# Completing a square for each off-diagonal term: one B–C π bond and one unpaired electron of the radical [BH]CC with its C2–C3 bond stretched to 2.95 Å

The radical C₂H₆B (SMILES [BH]CC, with its heavy atoms numbered from the left), with its C2–C3 bond stretched from 1.54 to 2.95 Å. Bond lengths in Å: B–C2 1.55. We keep 3 electrons in 3 atom-centred combinations of ROHF/def2-SVP orbitals of the doublet, and freeze the other 20. They are 1 = sp(B), 2 = sp(C2), 3 = sp(C3).

H = Σ h_pq E_pq + ½ Σ (pq|rs) (E_pq E_rs − δ_qr E_ps), where E_pq = a†_p↑ a_q↑ + a†_p↓ a_q↓. It is defined by these rounded integrals, in units of 10 millihartree, with h_pq = h_qp and (pq|rs) = (qp|rs) = (rs|pq). Any others are zero.
h11 = −71, h22 = −89, h33 = −79, h12 = 10, h23 = −5
(11|11) = 50, (11|22) = 28, (11|33) = 14, (22|22) = 61, (22|33) = 23, (33|33) = 60
(12|12) = 1
(11|12) = 1, (22|12) = 2, (22|23) = −1

Proved bounds are rounded outwards, the gaps between them come from the printed numbers, and a number after “at most” is rounded up. Means, estimates and other approximate numbers below are rounded one at a time, so a list of them can miss its exact total in the last digit, and one that shows as zero may just be small. The bounds and gains that are used to compare choices come from unrounded coefficients, so a proof with rounded ones can differ from them. Choices that are combined are tuned again together, so their gains do not simply add.

The aim is to bound the lowest energy E with two up and one down electron from below, by using the Cauchy–Schwarz inequality to trade every term that moves electrons for terms that only count them.

## A trial state

H is small enough to diagonalize numerically, so we use the ground state and its energy to choose a short trial state, allowing up to nine configurations and 30 determinants in all. For an upper bound, mix these configurations, where |02↑⟩ means a†_2↑ a†_2↓ a†_3↑ acting on the vacuum, and so on:
φ1 = |↑↓↑⟩ − |↓↑↑⟩
φ2 = |02↑⟩
φ3 = |20↑⟩
φ4 = |↑20⟩
φ5 = |↑02⟩
φ6 = |0↑2⟩
φ7 = |2↑0⟩
The determinant |↑↓↑⟩ has the energy −71 − 89 − 79 + 28 + 14 + 23 = −174. By the Slater–Condon rules, the lower triangle of ⟨φi|H + 174|φj⟩ is
φ1: 2
φ2: 24, 24
φ3: 22, 1, 31
φ4: 6, 0, 0, 41
φ5: 5, 0, 0, 0, 33
φ6: 0, 6, 0, 0, 10, 33
φ7: 0, 0, −5, −13, 0, 0, 48
Take ψ = 50 φ1 − 33 φ2 − 25 φ3 − 6 φ4 − 7 φ5 + 6 φ6 − 3 φ7. Then ⟨ψ|H + 174|ψ⟩ = −88860 and ⟨ψ|ψ⟩ = 6844, so E ≤ −174 − 88860/6844 ≤ −186.98.

## The terms to pay for

Write a1 = a_1↑ and b1 = a_1↓, x1 = a1†a1 and y1 = b1†b1 for their occupations, x1′ = 1 − x1, and so on. Let D be the part of H that is diagonal in these occupations. Measured from −174, D has the values
|↑↑↓⟩ −1, |↓↑↑⟩ 0, |↑↓↑⟩ 0, |02↑⟩ 24, |20↑⟩ 31, |↑02⟩ 33, |0↑2⟩ 33, |↑20⟩ 41, |2↑0⟩ 48

The amplitude of a single hop can depend on the other occupations. Wherever the hop can act, we can rewrite it by using x + x′ = 1 and the fixed numbers of electrons: the x′ add up to 1 and the y add up to 1. We choose the form whose pieces will be cheapest, which usually means factors that are rarely 1 in ψ:
a2†a1: 10 + y1 + 2 y2 becomes 11 y1 + 12 y2 + 10 y3
b2†b1: 10 + x1 + 2 x2 becomes 12 x1′ + 11 x2′ + 13 x3′
a3†a2: −5 − y2 becomes −5 y1 − 6 y2 − 5 y3
b3†b2: −5 − x2 becomes −6 x1′ − 5 x2′ − 6 x3′

The rest of H is then Σ t (X + X†), with these terms.

| term | X | t | 2t ⟨X⟩ in ψ |
| --- | --- | --- | --- |
| 1 | a1†b2†b1a2 | 1 | 0.73 |
| 2 | a2†b2†b1a1 | 1 | 0.24 |
| 3 | y1a2†a1 | 11 | −4.02 |
| 4 | y2a2†a1 | 12 | −5.79 |
| 5 | y3a2†a1 | 10 | −0.12 |
| 6 | x1′b2†b1 | 12 | −5.79 |
| 7 | x2′b2†b1 | 11 | −4.02 |
| 8 | x3′b2†b1 | 13 | −0.07 |
| 9 | y1a3†a2 | −5 | −0.11 |
| 10 | y2a3†a2 | −6 | −0.53 |
| 11 | y3a3†a2 | −5 | 0.00 |
| 12 | x1′b3†b2 | −6 | −0.35 |
| 13 | x2′b3†b2 | −5 | −0.51 |
| 14 | x3′b3†b2 | −6 | 0.00 |

## Choosing how to factor each term

If X = ±A†B, and α and β are positive with αβ ≥ t², then
α A†A + β B†B + t (X + X†) = (αA ± tB)†(αA ± tB)/α + (β − t²/α) B†B ≥ 0.
So the term can be traded for −α A†A − β B†B, which is diagonal. In a state where these two have the means p and q, the best ratio is α/β = q/p, and the trade costs 2|t| √(pq). We want the factoring with the smallest pq, among those with at most two fermion operators in each factor. To estimate p and q, use ψ, adding 0.001 to the probability of every determinant, without normalizing again, so that none is free.

Term 1, a1†b2†b1a2:
(b2a1)†(b1a2): ⟨x1y2⟩ ≈ 0.373 and ⟨x2y1⟩ ≈ 0.369, which costs about 0.74
−(b1†a1)†(b2†a2): ⟨x1y1′⟩ ≈ 0.382 and ⟨x2y2′⟩ ≈ 0.376, which costs about 0.76
(a2†a1)†(b2†b1): ⟨x1x2′⟩ ≈ 0.467 and ⟨y1y2′⟩ ≈ 0.461, which costs about 0.93
(b1†b2)†(a1†a2): ⟨y1′y2⟩ ≈ 0.533 and ⟨x1′x2⟩ ≈ 0.533, which costs about 1.07
−(a2†b2)†(a1†b1): ⟨x2′y2⟩ ≈ 0.366 and ⟨x1′y1⟩ ≈ 0.366, which costs about 0.73
(a2†b1†)†(a1†b2†): ⟨x2′y1′⟩ ≈ 0.374 and ⟨x1′y2′⟩ ≈ 0.373, which costs about 0.75
Take −(a2†b2)†(a1†b1).

Term 4, y2a2†a1:
(b2a2)†(b2a1): ⟨x2y2⟩ ≈ 0.1664 and ⟨x1y2⟩ ≈ 0.3725, which costs about 5.98
−(a1†b2)†(a2†b2): ⟨x1′y2⟩ ≈ 0.160 and ⟨x2′y2⟩ ≈ 0.366, which costs about 5.81
(y2)†(a2†a1): ⟨y2⟩ ≈ 0.533 and ⟨x1x2′⟩ ≈ 0.467, which costs about 11.97
(a1†a2)†(y2): ⟨x1′x2⟩ ≈ 0.5327 and ⟨y2⟩ ≈ 0.5327, which costs about 12.78
Take −(a1†b2)†(a2†b2).

Term 6, x1′b2†b1:
(a1†b2)†(a1†b1): ⟨x1′y2⟩ ≈ 0.160 and ⟨x1′y1⟩ ≈ 0.366, which costs about 5.81
−(a1†b1†)†(a1†b2†): ⟨x1′y1′⟩ ≈ 0.1664 and ⟨x1′y2′⟩ ≈ 0.3725, which costs about 5.98
(x1′)†(b2†b1): ⟨x1′⟩ ≈ 0.5327 and ⟨y1y2′⟩ ≈ 0.4609, which costs about 11.89
(b1†b2)†(x1′): ⟨y1′y2⟩ ≈ 0.5327 and ⟨x1′⟩ ≈ 0.5327, which costs about 12.78
Take (a1†b2)†(a1†b1).

Term 12, x1′b3†b2:
(a1†b3)†(a1†b2): ⟨x1′y3⟩ ≈ 0.0063 and ⟨x1′y2⟩ ≈ 0.1601, which costs about 0.38
−(a1†b2†)†(a1†b3†): ⟨x1′y2′⟩ ≈ 0.3725 and ⟨x1′y3′⟩ ≈ 0.5264, which costs about 5.31
(x1′)†(b3†b2): ⟨x1′⟩ ≈ 0.5327 and ⟨y2y3′⟩ ≈ 0.5327, which costs about 6.39
(b2†b3)†(x1′): ⟨y2′y3⟩ ≈ 0.0154 and ⟨x1′⟩ ≈ 0.5327, which costs about 1.09
Take (a1†b3)†(a1†b2).

## Balancing the squares

Factor the other terms by the same rule. The bound will be the lowest value of what is left of D, so no determinant may be lowered too far. Each proof is tuned with a small margin for rounding and a slight preference for small α and β, which can lower its bound a little. With the ratios that suit ψ, |↑↑↓⟩ would be left at about −30.3. Shifting the ratios numerically, to make the lowest value as high as possible, gives these.

| term | t | X | α A†A | β B†B | slack in ψ |
| --- | --- | --- | --- | --- | --- |
| 1 | 1 | −(a2†b2)†(a1†b1) | 0.91 x2′y2 | 1.1 x1′y1 | 1.46 |
| 2 | 1 | −(a1†b2)†(a2†b1) | 0.84 x1′y2 | 1.2 x2′y1 | 0.48 |
| 3 | 11 | −(a1†b1)†(a2†b1) | 5.79 x1′y1 | 20.9 x2′y1 | 0.01 |
| 4 | 12 | −(a1†b2)†(a2†b2) | 19.4 x1′y2 | 7.43 x2′y2 | 0.01 |
| 5 | 10 | −(a1†b3)†(a2†b3) | 12.9 x1′y3 | 7.76 x2′y3 | 0.00 |
| 6 | 12 | (a1†b2)†(a1†b1) | 17.6 x1′y2 | 8.19 x1′y1 | 0.01 |
| 7 | 11 | (a2†b2)†(a2†b1) | 5.27 x2′y2 | 23 x2′y1 | 0.01 |
| 8 | 13 | (a3†b2)†(a3†b1) | 6.38 x3′y2 | 26.5 x3′y1 | 0.00 |
| 9 | −5 | −(a2†b1)†(a3†b1) | 0.7 x2′y1 | 36 x3′y1 | 0.00 |
| 10 | −6 | −(a2†b2)†(a3†b2) | 0.81 x2′y2 | 44.7 x3′y2 | 0.00 |
| 11 | −5 | −(a2†b3)†(a3†b3) | 3.87 x2′y3 | 6.47 x3′y3 | 0.03 |
| 12 | −6 | (a1†b3)†(a1†b2) | 34.9 x1′y3 | 1.04 x1′y2 | 0.00 |
| 13 | −5 | (a2†b3)†(a2†b2) | 36 x2′y3 | 0.7 x2′y2 | 0.00 |
| 14 | −6 | (a3†b3)†(a3†b2) | 7.56 x3′y3 | 4.77 x3′y2 | 0.03 |

What is left of D is
|↑↑↓⟩ −15.03, |↓↑↑⟩ −15.08, |↑↓↑⟩ −15.12, |02↑⟩ −14.88, |20↑⟩ −14.8, |↑02⟩ −14.63, |0↑2⟩ −14.8, |↑20⟩ −14.85, |2↑0⟩ −14.5
Its lowest value gives E ≥ −174 − 15.12 = −189.12. That is at most 2.14 below the upper bound. The slacks in the table account for 2.04, and determinants that are left above the lowest for 0.09. Rounding accounts for the remaining 0.01.

## Looking for better squares

No ratios can do much better with these squares, because they can't rule out a mixture of determinants with about these probabilities, in which the terms lower the energy by as much as the squares allow:
|↑↑↓⟩ 0.0045, |↓↑↑⟩ 0.330, |↑↓↑⟩ 0.401, |02↑⟩ 0.152, |20↑⟩ 0.091, |↑02⟩ 0.0075, |0↑2⟩ 0.0045, |↑20⟩ 0.0072, |2↑0⟩ 0.0017
These are rounded, and any under 0.000001 are left out, so they may not add up to exactly 1.

A new square can help only if it rules that mixture out.
- Another factoring can help only if its pq is smaller for the mixture.
- Putting 1 = a†a + aa† between A† and B, for any spin orbital, gives factors with one more fermion operator, which lower fewer determinants.
- A square of two products lets its term lower the energy, whatever its sign in ψ. If the term doesn't really lower the energy, add a third product that cancels the other two on ψ. Its cross terms change other terms' coefficients.

For each term, we scan all the other factorings, and all the ways to insert 1 just once in its present factoring, to find which cost least for the mixture. We also scan the terms' factors for a third product that cancels well. The candidates are the most promising few of each kind, judged by their costs and by the terms' signs in ψ.

With the best unrounded ratios, the squares so far give about −189.01. Here are the candidates that the scan picks, with costs from the unrounded probabilities, and each with the rise from that when all the ratios are balanced again (computed, not proved).
1. Factor some of term 1 as (b2a1)†(b1a2). Its cost for the mixture goes from 0.73 to 0.74. Rise: 0.00.
2. Factor some of term 2 as (b2a2)†(b1a1). Its cost for the mixture goes from 0.24 to 0.24. Rise: 0.00.
3. Square a1†b2 − a2†b2 − 0.34 a1†b1 for term 4. That term's full cost for the mixture is 5.92, and it contributes −5.79 in ψ. Rise: 0.00.
4. Square a1†b2 + a1†b1 − 0.68 a2†b1 for term 6. That term's full cost for the mixture is 5.37, and it contributes −5.79 in ψ. Rise: 0.45.
5. Square a2†b2 + a2†b1 + 0.5 a1†b1 for term 7. That term's full cost for the mixture is 4.21, and it contributes −4.02 in ψ. Rise: 0.00.
We add them in turn, largest rise first, and keep up to four that each gain more than 0.03 plus 6% of the gap to the upper bound, both alone and on top of those already kept. If together they close less than 15% of that gap, we keep none.
Take candidate 4, for a bound of about −188.56.

We scan again, and try five candidates, but none raises the bound by as much as 0.01 (computed, not proved).

## The improved proof

With |A|² = A†A, subtract
12|a1†b2 + a1†b1 − 0.68 a2†b1|², which takes 12 x1′y2 + 12 x1′y1 + 5.5488 x2′y1 from D
That leaves t = −7.16 for term 2, t = 2.84 for term 3 and t = 0 for term 6.

| term | t | X | α A†A | β B†B | slack in ψ |
| --- | --- | --- | --- | --- | --- |
| 1 | 1 | −(a2†b2)†(a1†b1) | 0.9 x2′y2 | 1.12 x1′y1 | 1.47 |
| 2 | −7.16 | −(a1†b2)†(a2†b1) | 5.44 x1′y2 | 9.44 x2′y1 | 0.00 |
| 3 | 2.84 | −(a1†b1)†(a2†b1) | 1.46 x1′y1 | 5.55 x2′y1 | 0.00 |
| 4 | 12 | −(a1†b2)†(a2†b2) | 20 x1′y2 | 7.2 x2′y2 | 0.03 |
| 5 | 10 | −(a1†b3)†(a2†b3) | 13.2 x1′y3 | 7.58 x2′y3 | 0.00 |
| 7 | 11 | (a2†b2)†(a2†b1) | 5 x2′y2 | 24.2 x2′y1 | 0.02 |
| 8 | 13 | (a3†b2)†(a3†b1) | 6.22 x3′y2 | 27.2 x3′y1 | 0.00 |
| 9 | −5 | −(a2†b1)†(a3†b1) | 0.72 x2′y1 | 35 x3′y1 | 0.00 |
| 10 | −6 | −(a2†b2)†(a3†b2) | 0.82 x2′y2 | 44.3 x3′y2 | 0.01 |
| 11 | −5 | −(a2†b3)†(a3†b3) | 4 x2′y3 | 6.26 x3′y3 | 0.03 |
| 12 | −6 | (a1†b3)†(a1†b2) | 34.2 x1′y3 | 1.06 x1′y2 | 0.00 |
| 13 | −5 | (a2†b3)†(a2†b2) | 35 x2′y3 | 0.72 x2′y2 | 0.00 |
| 14 | −6 | (a3†b3)†(a3†b2) | 7.31 x3′y3 | 4.93 x3′y2 | 0.03 |

What is left of D is
|↑↑↓⟩ −14.57, |↓↑↑⟩ −14.58, |↑↓↑⟩ −14.64, |02↑⟩ −14.5, |20↑⟩ −14.4588, |↑02⟩ −13.58, |0↑2⟩ −14.4, |↑20⟩ −14.45, |2↑0⟩ −14.2
Its lowest value gives E ≥ −174 − 14.64 = −188.64. That is at most 1.66 below the upper bound. The slacks in the table account for 1.59, the squares of three products for 0.00, and determinants that are left above the lowest for 0.07.

## Result

So −188.64 ≤ E ≤ −186.98 is proved for this Hamiltonian. The window is 1.66 wide (about 17 millihartree), against the 11.98 by which the upper bound lies below the lowest determinant. Diagonalizing in floating point gives E ≈ −187.10, which isn't part of the proof.

# The same method for the π electrons of the thiocyanate ion with its N–C–S angle at 85°

The thiocyanate ion (CNS⁻, SMILES N#C[S-]), with its N–C–S angle set to 85°. Bond lengths in Å: N–C 1.16. We keep 4 electrons in 3 atom-centred combinations of RHF/cc-pVDZ orbitals, and freeze the other 26. They are 1 = p(N), 2 = p(C), 3 = p(S).

H = Σ h_pq E_pq + ½ Σ (pq|rs) (E_pq E_rs − δ_qr E_ps), where E_pq = a†_p↑ a_q↑ + a†_p↓ a_q↓. It is defined by these rounded integrals, in units of 10 millihartree, with h_pq = h_qp and (pq|rs) = (qp|rs) = (rs|pq). Any others are zero.
h11 = −126, h22 = −103, h33 = −110, h12 = −21, h13 = −4, h23 = −11
(11|11) = 72, (11|22) = 38, (11|33) = 25, (22|22) = 64, (22|33) = 28, (33|33) = 47
(12|12) = 1
(11|12) = −1, (11|13) = 1, (22|12) = −1, (22|13) = 1

The aim is to bound the lowest energy E with two up and two down electrons from below, by using the Cauchy–Schwarz inequality to trade every term that moves electrons for terms that only count them.

## A trial state

H is small enough to diagonalize numerically, so we use the ground state and its energy to choose a short trial state, allowing up to nine configurations and 30 determinants in all. For an upper bound, mix these configurations, where |↑↓2⟩ means a†_1↑ a†_2↓ a†_3↑ a†_3↓ acting on the vacuum, and so on:
φ1 = |↑↓2⟩ − |↓↑2⟩
φ2 = |202⟩
φ3 = |022⟩
φ4 = |2↑↓⟩ − |2↓↑⟩
φ5 = |↑2↓⟩ − |↓2↑⟩
φ6 = |220⟩
The determinant |↑↓2⟩ has the energy −126 − 103 − 2·110 + 47 + 38 + 2·25 + 2·28 = −258. By the Slater–Condon rules, the lower triangle of ⟨φi|H + 258|φj⟩ is
φ1: 2
φ2: −44, 5
φ3: −44, 1, 55
φ4: 4, −22, 0, 36
φ5: 22, 0, −4, 46, 72
φ6: 0, 0, 0, −22, −2, 86
Take ψ = 42 φ1 + 50 φ2 + 19 φ3 + 13 φ4 − 10 φ5 + 2 φ6. Then ⟨ψ|H + 258|ψ⟩ = −257829 and ⟨ψ|ψ⟩ = 6931, so E ≤ −258 − 257829/6931 ≤ −295.19.

## The terms to pay for

The ground state can be taken even or odd under reversing all spins. Then a term and its mirror image have the same mean, so we add their coefficients, and we average over each determinant and its mirror image. Measured from −258, D has the values
|↑↓2⟩ 0, |202⟩ 5, |2↑↓⟩ 18, |↑2↓⟩ 36, |022⟩ 55, |220⟩ 86

The amplitude of a single hop can depend on the other occupations. Wherever the hop can act, we can rewrite it by using x + x′ = 1 and the fixed numbers of electrons: the x′ add up to 1 and the y′ add up to 1. We choose the form whose pieces will be cheapest, which usually means factors that are rarely 1 in ψ:
a2†a1: −42 − 2 y1 − 2 y2 becomes −44 y1′ − 44 y2′ − 46 y3′
a3†a1: −8 + 2 y1 + 2 x2 + 2 y2 becomes −4 y1′ − 2 y1 − 2 y2′
a3†a2: −22 becomes −22 y1′ − 22 y2′ − 22 y3′

The rest of H is then Σ t (X + X†), with these terms.

| term | X | t | 2t ⟨X⟩ in ψ |
| --- | --- | --- | --- |
| 1 | a1†b2†b1a2 | 1 | 0.51 |
| 2 | a2†b2†b1a1 | 1 | 0.27 |
| 3 | y1′a2†a1 | −44 | −10.13 |
| 4 | y2′a2†a1 | −44 | −26.66 |
| 5 | y3′a2†a1 | −46 | −1.73 |
| 6 | y1a3†a1 | −2 | 0.33 |
| 7 | y1′a3†a1 | −4 | 0.22 |
| 8 | y2′a3†a1 | −2 | 0.32 |
| 9 | y1′a3†a2 | −22 | −2.67 |
| 10 | y2′a3†a2 | −22 | −4.13 |
| 11 | y3′a3†a2 | −22 | −0.17 |

## Choosing how to factor each term

Term 3, y1′a2†a1:
(b1†a2)†(b1†a1): ⟨x2y1′⟩ ≈ 0.0685 and ⟨x1y1′⟩ ≈ 0.2709, which costs about 11.99
−(a1†b1†)†(a2†b1†): ⟨x1′y1′⟩ ≈ 0.053 and ⟨x2′y1′⟩ ≈ 0.256, which costs about 10.25
(y1′)†(a2†a1): ⟨y1′⟩ ≈ 0.3240 and ⟨x1x2′⟩ ≈ 0.6426, which costs about 40.15
(a1†a2)†(y1′): ⟨x1′x2⟩ ≈ 0.324 and ⟨y1′⟩ ≈ 0.324, which costs about 28.51
Take −(a1†b1†)†(a2†b1†).

Term 4, y2′a2†a1:
(b2†a2)†(b2†a1): ⟨x2y2′⟩ ≈ 0.281 and ⟨x1y2′⟩ ≈ 0.387, which costs about 29.02
−(a1†b2†)†(a2†b2†): ⟨x1′y2′⟩ ≈ 0.2555 and ⟨x2′y2′⟩ ≈ 0.3617, which costs about 26.75
(y2′)†(a2†a1): ⟨y2′⟩ ≈ 0.6426 and ⟨x1x2′⟩ ≈ 0.6426, which costs about 56.55
(a1†a2)†(y2′): ⟨x1′x2⟩ ≈ 0.3240 and ⟨y2′⟩ ≈ 0.6426, which costs about 40.15
Take −(a1†b2†)†(a2†b2†).

Term 5, y3′a2†a1:
(b3†a2)†(b3†a1): ⟨x2y3′⟩ ≈ 0.017 and ⟨x1y3′⟩ ≈ 0.027, which costs about 1.97
−(a1†b3†)†(a2†b3†): ⟨x1′y3′⟩ ≈ 0.0154 and ⟨x2′y3′⟩ ≈ 0.0254, which costs about 1.82
(y3′)†(a2†a1): ⟨y3′⟩ ≈ 0.04239 and ⟨x1x2′⟩ ≈ 0.64259, which costs about 15.18
(a1†a2)†(y3′): ⟨x1′x2⟩ ≈ 0.3240 and ⟨y3′⟩ ≈ 0.0424, which costs about 10.78
Take −(a1†b3†)†(a2†b3†).

Term 9, y1′a3†a2:
(b1†a3)†(b1†a2): ⟨x3y1′⟩ ≈ 0.3086 and ⟨x2y1′⟩ ≈ 0.0685, which costs about 6.40
−(a2†b1†)†(a3†b1†): ⟨x2′y1′⟩ ≈ 0.2555 and ⟨x3′y1′⟩ ≈ 0.0154, which costs about 2.76
(y1′)†(a3†a2): ⟨y1′⟩ ≈ 0.3240 and ⟨x2x3′⟩ ≈ 0.0424, which costs about 5.16
(a2†a3)†(y1′): ⟨x2′x3⟩ ≈ 0.643 and ⟨y1′⟩ ≈ 0.324, which costs about 20.08
Take −(a2†b1†)†(a3†b1†).

Term 11, y3′a3†a2:
(b3†a3)†(b3†a2): ⟨x3y3′⟩ ≈ 0.041 and ⟨x2y3′⟩ ≈ 0.017, which costs about 1.16
−(a2†b3†)†(a3†b3†): ⟨x2′y3′⟩ ≈ 0.0254 and ⟨x3′y3′⟩ ≈ 0.0016, which costs about 0.28
(y3′)†(a3†a2): ⟨y3′⟩ ≈ 0.0424 and ⟨x2x3′⟩ ≈ 0.0424, which costs about 1.87
(a2†a3)†(y3′): ⟨x2′x3⟩ ≈ 0.6426 and ⟨y3′⟩ ≈ 0.0424, which costs about 7.26
Take −(a2†b3†)†(a3†b3†).

## Balancing the squares

Factor the other terms by the same rule. With the ratios that suit ψ, |2↑↓⟩ would be left at about −50.5. Shifting the ratios numerically, to make the lowest value as high as possible, gives these.

| term | t | X | α A†A | β B†B | slack in ψ |
| --- | --- | --- | --- | --- | --- |
| 1 | 1 | (a2†b1†)†(a1†b2†) | x2′y1′ | x1′y2′ | 1.02 |
| 2 | 1 | (a1†b1†)†(a2†b2†) | 2.3 x1′y1′ | 0.44 x2′y2′ | 0.55 |
| 3 | −44 | −(a1†b1†)†(a2†b1†) | 90.9 x1′y1′ | 21.3 x2′y1′ | 0.02 |
| 4 | −44 | −(a1†b2†)†(a2†b2†) | 50.6 x1′y2′ | 38.27 x2′y2′ | 0.02 |
| 5 | −46 | −(a1†b3†)†(a2†b3†) | 63.1 x1′y3′ | 33.54 x2′y3′ | 0.00 |
| 6 | −2 | −(a1†b1)†(a3†b1) | 0.73 x1′y1 | 5.5 x3′y1 | 0.66 |
| 7 | −4 | −(a1†b1†)†(a3†b1†) | 2.22 x1′y1′ | 7.21 x3′y1′ | 0.44 |
| 8 | −2 | −(a1†b2†)†(a3†b2†) | 0.75 x1′y2′ | 5.4 x3′y2′ | 0.64 |
| 9 | −22 | −(a2†b1†)†(a3†b1†) | 5.91 x2′y1′ | 82 x3′y1′ | 0.02 |
| 10 | −22 | −(a2†b2†)†(a3†b2†) | 7.05 x2′y2′ | 68.7 x3′y2′ | 0.09 |
| 11 | −22 | −(a2†b3†)†(a3†b3†) | 4.04 x2′y3′ | 120 x3′y3′ | 0.00 |

What is left of D is
|↑↓2⟩ −40.645, |202⟩ −40.76, |2↑↓⟩ −40.59, |↑2↓⟩ −40.52, |022⟩ −40.42, |220⟩ −39.5
Its lowest value gives E ≥ −258 − 40.76 = −298.76. That is at most 3.57 below the upper bound. The slacks in the table account for 3.46, and determinants that are left above the lowest for 0.09. Rounding accounts for the remaining 0.02.

## Looking for better squares

No ratios can do much better with these squares, because they can't rule out a mixture of determinants with about these probabilities, each including its mirror image, in which the terms lower the energy by as much as the squares allow:
|↑↓2⟩ 0.503, |202⟩ 0.333, |2↑↓⟩ 0.068, |↑2↓⟩ 0.036, |022⟩ 0.059, |220⟩ 0.0011
These are rounded, and any under 0.000001 are left out, so they may not add up to exactly 1.

With the best unrounded ratios, the squares so far give about −298.65. Here are the candidates that the scan picks, with costs from the unrounded probabilities, and each with the rise from that when all the ratios are balanced again (computed, not proved).
1. Factor some of term 1 as −(b1†a1)†(b2†a2). Its cost for the mixture goes from 0.50 to 0.55. Rise: 0.00.
2. Factor some of term 2 as −(b1†a2)†(b2†a1). Its cost for the mixture goes from 0.28 to 0.34. Rise: 0.00.
3. Square a1†b1† + a2†b1† − 0.55 a1†b2† for term 3. That term's full cost for the mixture is 10.69, and it contributes −10.13 in ψ. Rise: 0.00.
4. Square a1†b2† + a2†b2† − 0.42 a1†b1† for term 4. That term's full cost for the mixture is 25.47, and it contributes −26.66 in ψ. Rise: 0.00.
5. Insert y2 + y2′ in term 6, for −(a1†b2b1)†(a3†b2b1) − (a1†b2†b1)†(a3†b2†b1). Its cost for the mixture goes from 0.39 to 0.39. Rise: 0.00.
6. Square a2†b2† + a3†b2† + 0.88 a1†b2† for term 10. That term's full cost for the mixture is 4.69, and it contributes −4.13 in ψ. Rise: 0.71.
Take candidate 6, for a bound of about −297.94.

What can't be ruled out now is a mixture of determinants with about these probabilities, each including its mirror image, in which the terms lower the energy by as much as the squares allow:
|↑↓2⟩ 0.510, |202⟩ 0.337, |2↑↓⟩ 0.057, |↑2↓⟩ 0.035, |022⟩ 0.060, |220⟩ 0.00096
These are rounded, and any under 0.000001 are left out, so they may not add up to exactly 1.

With the best unrounded ratios, the squares so far give about −297.94. Here are the candidates that the scan picks, with costs from the unrounded probabilities, and each with the rise from that when all the ratios are balanced again (computed, not proved).
1. Factor some of term 1 as −(b1†a1)†(b2†a2). Its cost for the mixture goes from 0.51 to 0.56. Rise: 0.00.
2. Factor some of term 2 as −(b1†a2)†(b2†a1). Its cost for the mixture goes from 0.29 to 0.34. Rise: 0.00.
3. Square a1†b1† + a2†b1† − 0.55 a1†b2† for term 3. That term's full cost for the mixture is 10.91, and it contributes −10.13 in ψ. Rise: 0.00.
4. Square a1†b2† + a2†b2† − 0.42 a1†b1† for term 4. That term's full cost for the mixture is 25.80, and it contributes −26.66 in ψ. Rise: 0.00.
5. Insert y2 + y2′ in term 6, for −(a1†b2b1)†(a3†b2b1) − (a1†b2†b1)†(a3†b2†b1). Its cost for the mixture goes from 0.36 to 0.36. Rise: 0.00.
6. Square a2†b1† + a3†b1† + 1.7 a1†b1† for term 9. That term's full cost for the mixture is 2.92, and it contributes −2.67 in ψ. Rise: 0.48.
Take candidate 6, for a bound of about −297.46.

We allow only two rounds, so we stop here.

## The improved proof

With |A|² = A†A, subtract
2.3|a2†b2† + a3†b2† + 0.88 a1†b2†|², which takes 2.3 x2′y2′ + 2.3 x3′y2′ + 1.78112 x1′y2′ from D
7.1|a2†b1† + a3†b1† + 1.7 a1†b1†|², which takes 7.1 x2′y1′ + 7.1 x3′y1′ + 20.519 x1′y1′ from D
That leaves t = −31.93 for term 3, t = −41.976 for term 4, t = 8.07 for term 7, t = 0.024 for term 8, t = −14.9 for term 9 and t = −19.7 for term 10.

| term | t | X | α A†A | β B†B | slack in ψ |
| --- | --- | --- | --- | --- | --- |
| 1 | 1 | (a2†b1†)†(a1†b2†) | x2′y1′ | x1′y2′ | 1.02 |
| 2 | 1 | (a1†b1†)†(a2†b2†) | 2.4 x1′y1′ | 0.42 x2′y2′ | 0.55 |
| 3 | −31.93 | −(a1†b1†)†(a2†b1†) | 67.3 x1′y1′ | 15.15 x2′y1′ | 0.01 |
| 4 | −41.976 | −(a1†b2†)†(a2†b2†) | 48.7 x1′y2′ | 36.19 x2′y2′ | 0.01 |
| 5 | −46 | −(a1†b3†)†(a2†b3†) | 64 x1′y3′ | 33.07 x2′y3′ | 0.00 |
| 6 | −2 | −(a1†b1)†(a3†b1) | 0.66 x1′y1 | 6.1 x3′y1 | 0.66 |
| 7 | 8.07 | −(a1†b1†)†(a3†b1†) | 4.05 x1′y1′ | 16.1 x3′y1′ | 0.00 |
| 8 | 0.024 | −(a1†b2†)†(a3†b2†) | 0.01 x1′y2′ | 0.07 x3′y2′ | 0.00 |
| 9 | −14.9 | −(a2†b1†)†(a3†b1†) | 3.54 x2′y1′ | 62.8 x3′y1′ | 0.00 |
| 10 | −19.7 | −(a2†b2†)†(a3†b2†) | 5.61 x2′y2′ | 69.2 x3′y2′ | 0.02 |
| 11 | −22 | −(a2†b3†)†(a3†b3†) | 4.07 x2′y3′ | 119 x3′y3′ | 0.00 |

What is left of D is
|↑↓2⟩ −39.47056, |202⟩ −39.52, |2↑↓⟩ −39.405, |↑2↓⟩ −39.33, |022⟩ −39.269, |220⟩ −39.1
Its lowest value gives E ≥ −258 − 39.52 = −297.52. That is at most 2.33 below the upper bound. The slacks in the table account for 2.27, the squares of three products for 0.00, and determinants that are left above the lowest for 0.05. Rounding accounts for the remaining 0.01.

## Result

So −297.52 ≤ E ≤ −295.19 is proved for this Hamiltonian. The window is 2.33 wide (about 23 millihartree), against the 37.19 by which the upper bound lies below the lowest determinant. Diagonalizing in floating point gives E ≈ −295.20, which isn't part of the proof.